Two-mode Rabi model with a Kerr term: which of two sectors lies lower

A doublet (σz = ±1, σ₊ = σ₋† = |↑⟩⟨↓|) couples to untruncated oscillators a and b. In units of a's quantum,
H = a†a + 1.5b†b + 0.5σz + 0.05a†²a² + 0.2(ab + a†b†)(σ₊ + σ₋).
E₁ is the lowest energy among the states that H connects to |0,0,↑⟩ (no quanta in a, none in b), and E₂ the same for |0,1,↓⟩. Enclose E₂ − E₁.

Bounds are rounded outwards (lower ones down, upper ones up), and pivots are rounded down. Gaps come from the printed numbers.

First sector. abσ₋ annihilates |0,0,↑⟩, and a†b†σ₋ and a†b†σ₊ alternately generate |0,0,↑⟩, |1,1,↓⟩, |2,2,↑⟩, |3,3,↓⟩, |4,4,↑⟩, …. In this chain d(n) = ⟨n|H|n⟩ and β(n) = ⟨n−1|H|n⟩², counting sites from 0.
|2j,2j,↑⟩: d(2j) = 2j + 1.5(2j) + 0.5 + 0.05(2j)(2j−1) = 0.2j² + 4.9j + 0.5, β(2j) = 0.04(2j)².
|2j+1,2j+1,↓⟩: d(2j+1) = (2j+1) + 1.5(2j+1) − 0.5 + 0.05(2j+1)(2j) = 0.2j² + 5.1j + 2, β(2j+1) = 0.04(2j+1)².
Thus d = 0.5, 2, 5.6, 7.3, 11.1, 13, 17, 19.1, … and β = 0, 0.04, 0.16, 0.36, 0.64, 1, 1.44, 1.96, ….

Second sector. abσ₊ annihilates |0,1,↓⟩, and a†b†σ₊ and a†b†σ₋ alternately generate |0,1,↓⟩, |1,2,↑⟩, |2,3,↓⟩, |3,4,↑⟩, |4,5,↓⟩, ….
|2j,2j+1,↓⟩: d(2j) = 2j + 1.5(2j+1) − 0.5 + 0.05(2j)(2j−1) = 0.2j² + 4.9j + 1, β(2j) = 0.04(2j+1)(2j).
|2j+1,2j+2,↑⟩: d(2j+1) = (2j+1) + 1.5(2j+2) + 0.5 + 0.05(2j+1)(2j) = 0.2j² + 5.1j + 4.5, β(2j+1) = 0.04(2j+2)(2j+1).
Thus d = 1, 4.5, 6.1, 9.8, 11.6, 15.5, 17.5, 21.6, … and β = 0, 0.08, 0.24, 0.48, 0.8, 1.2, 1.68, 2.24, ….

In the first sector, ψ = (20, −3) has Σψ² = 409 and Σdψ² = 200 + 18 = 218, and the links subtract 2(60√0.04) ≥ 24, so ⟨H⟩ ≤ (218 − 24)/409 ≤ 0.475. For any weight q > 0, a link can lower the energy by at most qψ(n)² + (β/q)ψ(n−1)², by a completed square. So H ≥ diag R, with R(n) = d(n) − q(n) − β(n+1)/q(n+1) and q(0) = 0. In the second sector, q(2j) = 1.6(2j+1) and q(2j+1) = 1.6(2j+2) give, for n ≥ 1,
R(2j) = 0.2j² + 4.9j + 1 − 1.6(2j+1) − 0.025(2j+1) = 0.2j² + 1.65j − 0.625,
R(2j+1) = 0.2j² + 5.1j + 4.5 − 1.6(2j+2) − 0.025(2j+2) = 0.2j² + 1.85j + 1.25.
Beyond site 3, R(n) ≥ R(4) = 3.475 ≥ x = 0.975, so there the pivots of H − x, eliminated inwards by p(n) = d(n) − x − β(n+1)/p(n+1), are at least q(n). From q(4) = 8, rounding down:
p(3): 8.825 − 0.8/8 → 8.725
p(2): 5.125 − 0.48/8.725 → 5.069
p(1): 3.525 − 0.24/5.069 → 3.477
p(0): 0.025 − 0.08/3.477 → 0.001
All are positive, so E₂ ≥ 0.975 > 0.475 ≥ E₁.

Conversely, for E₂, ψ = (50, −4) has Σψ² = 2516 and Σdψ² = 2500 + 72 = 2572, and the links subtract 2(200√0.08) ≥ 113.1, so ⟨H⟩ ≤ (2572 − 113.1)/2516 ≤ 0.978. For E₁, q(2j) = 2(2j) and q(2j+1) = 2(2j+1) give
R(2j) = 0.2j² + 4.9j + 0.5 − 2(2j) − 0.02(2j+1) = 0.2j² + 0.86j + 0.48,
R(2j+1) = 0.2j² + 5.1j + 2 − 2(2j+1) − 0.02(2j+2) = 0.2j² + 1.06j − 0.04.
Beyond site 3, R(n) ≥ R(5) = 2.88 ≥ x = 0.472, and from q(4) = 8:
p(3): 6.828 − 0.64/8 → 6.748
p(2): 5.128 − 0.36/6.748 → 5.074
p(1): 1.528 − 0.16/5.074 → 1.496
p(0): 0.028 − 0.04/1.496 → 0.001
Hence 0.5 ≤ E₂ − E₁ ≤ 0.978 − 0.472 = 0.506.

With more digits, and the two gaps' sum relative to the splitting of about 0.504:
last site kept | E₁ | E₂ | both gaps/splitting | decided | time
1 | [0.47309, 0.47380] | [0.97696, 0.97730] | 0.0021 | yes | 7 ms
2 | [0.4732472, 0.4732538] | [0.9769815, 0.9769862] | 2.2e-5 | yes | 7 ms
3 | [0.473247993, 0.473248062] | [0.976982796, 0.976982835] | 2.1e-7 | yes | 9 ms
So 0.50373473 ≤ E₂ − E₁ ≤ 0.50373485 from the last row, against 0.5 without the coupling. The last row's upper states have ⟨a†a⟩ ≈ 0.0178, ⟨b†b⟩ ≈ 0.0178 and ⟨σz⟩ ≈ 0.965, against ⟨a†a⟩ ≈ 0.00670, ⟨b†b⟩ ≈ 1.01 and ⟨σz⟩ ≈ −0.987 (uncertified).

With the couplings scaled by λ:
λ | E₂ − E₁
0.25 | [0.500, 0.501]
0.5 | [0.500, 0.501]
0.75 | [0.502, 0.503]
1 | [0.503, 0.504]
1.25 | [0.505, 0.506]
1.5 | [0.508, 0.509]
2 | [0.514, 0.515]